Young-diagram inequalities for the SU(3) para-phenylene chain

For each n ∈ ℤ, the sites aₙ, bₙ, cₙ, dₙ, fₙ and gₙ have three states (colours), P swaps two sites, and

H = Σₙ [P(aₙ, bₙ) + P(aₙ, cₙ) + P(bₙ, dₙ) + P(cₙ, fₙ) + P(dₙ, gₙ) + P(fₙ, gₙ) + P(gₙ, aₙ₊₁)].

Bound the ground-state energy per cell, e, in exact rationals.

Bounds and percentage ranges are rounded outwards (lower ends down, upper ends up). The gap and percentages come from the printed bounds.

Averaged over n, let x = ⟨P(aₙ, bₙ) + P(aₙ, cₙ) + P(dₙ, gₙ) + P(fₙ, gₙ)⟩/4, y = ⟨P(bₙ, dₙ) + P(cₙ, fₙ)⟩/2 and z = ⟨P(gₙ, aₙ₊₁)⟩, so that e = 4x + 2y + z. A block here is two groups of sites, with one coupling inside each and one between them. The sum P(A) of all swaps in a group equals Σ(column − row) over the boxes of its Young diagram, which has at most three rows and is written by row lengths. The swaps across are P(A; B) = P(A ∪ B) − P(A) − P(B), and α⊗β → γ gives the diagrams of A, B and A ∪ B. A block's lowest level, averaged over its images under the lattice's symmetries, is a linear inequality on the means, and a linear program combines these.

Single bonds give x ≥ −1, y ≥ −1 and z ≥ −1, so e ≥ −4 − 2 − 1 = −7. Such blocks of three gain nothing in x, y and z alone.

Blocks of four sites:
- P(d₁, f₁, a₂; g₁) is least for [21]⊗[1] → [211], at −2 − 0 = −2, so 2x + z ≥ −2 (the last optimum had −3).
Then e = 2x + (2x + z) + 2y ≥ −2 − 2 − 2 = −6. An optimal point is x = −1, y = −1, z = 0. Such blocks of five or six gain nothing in x, y and z alone.

Bring in the uncoupled p = ⟨P(aₙ, dₙ) + P(aₙ, fₙ) + P(bₙ, gₙ) + P(cₙ, gₙ)⟩/4, which must cancel in the end:
- 2P(a₁, d₁; b₁) − P(a₁, d₁) is least for [11]⊗[1] → [111], at 2(−3 + 1) − (−1) = −3, tied with [2]⊗[1] → [21], so 2x + 2y − p ≥ −3.
- P(c₁, d₁, f₁, a₂; g₁) is least for [22]⊗[1] → [221], at −2 − 0 = −2, tied with [31]⊗[1] → [311], so 2x + z + p ≥ −2.
Then e = (2x + 2y − p) + (2x + z + p) ≥ −3 − 2 = −5. An optimal point is x = −1/2, y = −1, z = −1, p = 0.

All two-group blocks of up to six among seven consecutive sites (ordered a₁, b₁, c₁, d₁, f₁, g₁, a₂, …), with 14 unknowns, give e ≥ −4.9394 from 10 inequalities, a separate certificate that is not printed. The uncoupled p was picked with hindsight, by trying subsets of the means in this program's certificate.

From above, take products of antisymmetrized blocks. A swap is −1 inside one, and between blocks its mean is the chance of equal colours. Periods of 1 and 2 cells were searched.
- Single sites, repeated every cell: give colour 1 to a₁, d₁, f₁ and colour 2 to b₁, c₁, g₁. Then x = 0, y = 0 and z = 0, so e ≤ 0.
- Pairs, repeated every cell: antisymmetrize a₁c₁ in colours {1, 2}, b₁d₁ in colours {1, 3} and f₁g₁ in colours {2, 3}. Then x = (2×1/4 − 2×1)/4 = −3/8, y = (−1 + 1/4)/2 = −3/8 and z = 1/4, so e ≤ −2.
- Up to three sites, repeated every cell: antisymmetrize a₁b₁c₁ in a singlet and d₁f₁g₁ in a singlet. Then x = −1, y = 1/3 and z = 1/3, so e ≤ −3.

Numerically, weighted clusters of 9 sites certify e ≥ −4.537 (0.2 s for the best cluster tried), and a matrix-product state of bond dimension 32 certifies e ≤ −4.500 (2 s). The gap between the rational bounds −4.9394 (from all two-group blocks) and −3 is 1.94, about 28% of the best upper bound's depth below the infinite-temperature energy of 7/3. By the numerical bounds, the rational lower bound's own error is 20 to 23% of that gap.

The matrix-product state has x = −0.691, y = −0.797, z = −0.143 and p = −0.068 (uncertified). Its excess over −5 is the sum of each inequality's slack times its multiplier:

inequality | slack | multiplier | product
2x + 2y − p ≥ −3 | 0.092 | 1 | 0.092
2x + z + p ≥ −2 | 0.407 | 1 | 0.407

These products, from the rounded means, add up to 0.499.

With coupling J on the z bonds, e = 4x + 2y + Jz. Leaving out the uncoupled pairs, the inequalities above give:

J | optimal x, y, z | e ≥
0 to 2 | −1, −1, 0 | −6
2 to 4 | −1/2, −1, −1 | −4 − J